Seven quantum particles joined as a network of 14 bonds: bounds from springs

Seven distinguishable particles of mass 1 move in the two-dimensional continuum at zero total momentum. They are bonded along 12, 14, 15, 16, 17, 23, 24, 25, 26, 27, 34, 35, 47, 56, and H = Σpᵢ²/2mᵢ + Σ_bonds v(r), with ħ = 1. Bound the ground-state energy E for v = −1/√r and v = r.

Bounds are rounded outwards (lower ones down, upper ones up), and the constants in their formulas in the safe direction. Percentages come from the printed numbers.

If the kinetic energy is at least Σap², with each p conjugate to its bond, then E is at least the sum of the lowest levels e(a) of ap² + v. The naive split divides each particle's 1/2m equally among its bonds. Any springs kr²/2 on the bonds give a split that wastes nothing: if their ground state has ⟨r²⟩ = D on a bond, then a = kD²/2 and p = Σₗ⟨rₗ·r⟩pₗ/⟨r²⟩ (optimized Hall–Post). In the tables D, a and e are rounded down in turn, and sums count each bond of a row. For k = 1 the normal modes' z = ω² solve (z − 5)(z − 7)(z² − 7z + 11)(z² − 9z + 17) = 0, and are 2.38, 2.70, 4.62, 5, 6.30, 7, so Σω = ΣD ≈ 12.73.
bonds | naive a | D | a
12 | 1/10 + 1/12 = 11/60 | 0.792830 | 0.314289
14, 15 | 1/10 + 1/8 = 9/40 | 0.881911 | 0.388883
16, 17 | 1/10 + 1/6 = 4/15 | 0.933813 | 0.436003
23 | 1/12 + 1/6 = 1/4 | 0.909634 | 0.413717
24, 25 | 1/12 + 1/8 = 5/24 | 0.842732 | 0.355098
26, 27 | 1/12 + 1/6 = 1/4 | 0.912763 | 0.416568
34, 35 | 1/6 + 1/8 = 7/24 | 0.980586 | 0.480774
47, 56 | 1/8 + 1/6 = 7/24 | 0.960458 | 0.461239

For v = −1/√r, scaling gives e(a) ≥ −0.645655/a^(1/3). The best springs obey k ∝ 1/D^(5/4), solved by iteration (0.06 s) and rounded.
bond | naive e | e at k = 1 | tuned k | D | a | e
12 | −1.137 | −0.9497 | 1 | 0.8481 | 0.3596 | −0.9080
14 (×2) | −1.062 | −0.8846 | 0.84 | 0.9731 | 0.3977 | −0.8780
16 (×2) | −1.004 | −0.8515 | 0.76 | 1.0535 | 0.4217 | −0.8610
23 | −1.025 | −0.8665 | 0.78 | 1.0362 | 0.4187 | −0.8631
24 (×2) | −1.090 | −0.9118 | 0.9 | 0.9238 | 0.3840 | −0.8883
26 (×2) | −1.025 | −0.8646 | 0.79 | 1.0234 | 0.4137 | −0.8666
34 (×2) | −0.974 | −0.8242 | 0.69 | 1.1399 | 0.4482 | −0.8437
47 (×2) | −0.974 | −0.8357 | 0.72 | 1.1002 | 0.4357 | −0.8517
Summing over bonds gives E ≥ −14.420 (naive), −12.1610 (k = 1) and −12.1497 (tuned k). Parabolas α + 0.274 kr²/2 that touch v lie above it, so envelope theory gives Σα + Σω ≤ −14.820 + 11.331 × √0.274, and E ≤ −8.888. A Gaussian with variances sD has ⟨H⟩ ≤ 2.8326/s − 14.362/s^(1/4), so E ≤ −11.657 at s = 0.729. Write it as exp(−ρ²/4s). Any function of this hyperradius ρ sees at most −0.94420∇² − 26.014/√ρ in 12 dimensions, the operator that reproduces those terms, so E ≤ −11.752.
Thus −12.1497 ≤ E ≤ −11.752. Relative to the best upper bound, the three splits fall short by 23%, 3.5% and 3.4%, and the envelope misses by 24%. Tuning the springs closes 3% of the gap left at k = 1.

For v = r, scaling gives e(a) ≥ 1.73721 a^(1/3). The best springs obey k ∝ 1/√D, solved by iteration (0.06 s) and rounded.
bond | naive e | e at k = 1 | tuned k | D | a | e
12 | 0.986 | 1.18112 | 1 | 0.811231 | 0.329047 | 1.19932
14 (×2) | 1.056 | 1.26801 | 0.94 | 0.911910 | 0.390842 | 1.27014
16 (×2) | 1.118 | 1.31729 | 0.91 | 0.972331 | 0.430169 | 1.31139
23 | 1.094 | 1.29445 | 0.92 | 0.948469 | 0.413812 | 1.29455
24 (×2) | 1.029 | 1.23017 | 0.97 | 0.867933 | 0.365354 | 1.24191
26 (×2) | 1.094 | 1.29742 | 0.93 | 0.946675 | 0.416730 | 1.29758
34 (×2) | 1.152 | 1.36092 | 0.89 | 1.029056 | 0.471235 | 1.35185
47 (×2) | 1.152 | 1.34223 | 0.9 | 1.003770 | 0.453399 | 1.33458
Summing over bonds gives E ≥ 15.282 (naive), 18.10765 (k = 1) and 18.10877 (tuned k). Parabolas α + 1.15 kr²/2 that touch v lie above it, so envelope theory gives Σα + Σω ≤ 6.563 + 12.251 × √1.15, and E ≤ 19.701. A Gaussian with variances sD has ⟨H⟩ ≤ 3.06275/s + 17.0431 √s, so E ≤ 18.177 at s = 0.506. Functions of its hyperradius see at most −1.02092∇² + 5.02338 ρ in 12 dimensions, so E ≤ 18.160.
Thus 18.10877 ≤ E ≤ 18.160. Relative to the best upper bound, the three splits fall short by 16%, 0.29% and 0.28%, and the envelope misses by 8.5%. Tuning the springs closes 2% of the gap left at k = 1.